Which solvable potential comes closest to a spiked oscillator?

In the continuum in three dimensions, H = −∇² + V(r) (ħ = 1, mass ½), with V(r) = r² + 0.1/√r. With n radial nodes, bound the levels (n = 0, ℓ = 1), (n = 1, ℓ = 0), (n = 0, ℓ = 2) and (n = 1, ℓ = 1) by pointwise comparison with solvable potentials. Errors, in brackets, are relative to the kinetic energy.

Bounds are rounded outwards (lower ones down, upper ones up). Errors and the gap come from the printed numbers.

Let U be V plus the centrifugal term. If U − W ≥ c everywhere, min–max puts each level above c plus W's level, and U − W ≤ c puts it below. Each c is proved in interval arithmetic, for rounded parameters. Only some of the forms tried are listed. On each side the last is the best, leaving aside any that barely improves on a simpler one. Errors are measured from the middle of the node count's interval.

For n = 0, ℓ = 1, U = r² + 0.1/√r + 2/r², and a validated node count gives 5.08517 < E < 5.08518, with a kinetic energy near 2.49.
- The Coulomb form, W = s(s − 1)/r² − b/r, has the level −b²/(2n + 2s)². With s = 2 and b = 5.7: W = 2/r² − 5.7/r and U − W ≥ 6.114, tightest at r ≈ 1.4. Adding −(5.7/4)² ≈ −2.031 gives E ≥ 4.08 (40%).
- The oscillator form, W = s(s − 1)/r² + b²r², has the level b(4n + 2s + 1). With s = 2 and b = 0.996: W = 2/r² + 0.992016r² and U − W ≥ 0.09948, tightest at r ≈ 1.6. Adding 0.996·5 ≈ 4.98000 gives E ≥ 5.0794 (0.23%).
- From below, the search found no gain from moving s away from 2 in the Coulomb and oscillator forms.
- Pseudoharmonic, with s = 2.01 and b = 1: W = 2.0301/r² + r² and U − W ≤ 0.0705, tightest at r ≈ 1.1. Adding 1·5.02 ≈ 5.02000 gives E ≤ 5.0905 (0.21%).
The gap is 0.45%. This is how far the two best curves lie from U:
r | 0.61 | 1 | 1.5 | 2 | 2.6
probability inside r | 2% | 15% | 52% | 84% | 98%
oscillator, below | 0.0315 | 0.0085 | 0.0001 | 0.0032 | 0.0165
pseudoharmonic, above | 0.0234 | 0.0006 | 0.0022 | 0.0073 | 0.0129

For n = 1, ℓ = 0, U = r² + 0.1/√r, and a validated node count gives 7.0894 < E < 7.0895, with a kinetic energy near 3.49.
- Oscillator, with s = 1 and b = 0.997: W = 0.994009r² and U − W ≥ 0.0939, tightest at r ≈ 1.8. Adding 0.997·7 ≈ 6.9790 gives E ≥ 7.072 (0.50%).
- Pseudoharmonic, with s = 1.02 and b = 1: W = 0.0204/r² + r² and U − W ≤ 0.0803, tightest at r ≈ 0.87. Adding 1·7.04 ≈ 7.0400 gives E ≤ 7.121 (0.90%).

For n = 0, ℓ = 2, U = r² + 0.1/√r + 6/r², and a validated node count gives 7.07667 < E < 7.07668, with a kinetic energy near 3.49.
- Coulomb, with s = 3 and b = 10.4: W = 6/r² − 10.4/r and U − W ≥ 9.08, tightest at r ≈ 1.7. Adding −(10.4/6)² ≈ −3.004 gives E ≥ 6.07 (29%).
- Oscillator, with s = 3 and b = 0.997: W = 6/r² + 0.994009r² and U − W ≥ 0.09393, tightest at r ≈ 1.8. Adding 0.997·7 ≈ 6.97900 gives E ≥ 7.0729 (0.11%).
- Pseudoharmonic, with s = 3.01 and b = 1: W = 6.0501/r² + r² and U − W ≤ 0.05949, tightest at r ≈ 1.6. Adding 1·7.02 ≈ 7.02000 gives E ≤ 7.0795 (0.081%).

For n = 1, ℓ = 1, U = r² + 0.1/√r + 2/r², and a validated node count gives 9.0788 < E < 9.0789, with a kinetic energy near 4.49.
- Coulomb, with s = 2 and b = 10.4: W = 2/r² − 10.4/r and U − W ≥ 9.08, tightest at r ≈ 1.7. Adding −(10.4/6)² ≈ −3.004 gives E ≥ 6.07 (67%).
- Oscillator, with s = 2 and b = 0.998: W = 2/r² + 0.996004r² and U − W ≥ 0.0866, tightest at r ≈ 2.1. Adding 0.998·9 ≈ 8.9820 gives E ≥ 9.068 (0.24%).
- Pseudoharmonic, with s = 2.01 and b = 1: W = 2.0301/r² + r² and U − W ≤ 0.0705, tightest at r ≈ 1.1. Adding 1·9.02 ≈ 9.0200 gives E ≤ 9.091 (0.27%).

By these comparisons, the step from (n = 0, ℓ = 2) up to (n = 1, ℓ = 0) is between −0.008 and 0.049, which leaves their order open.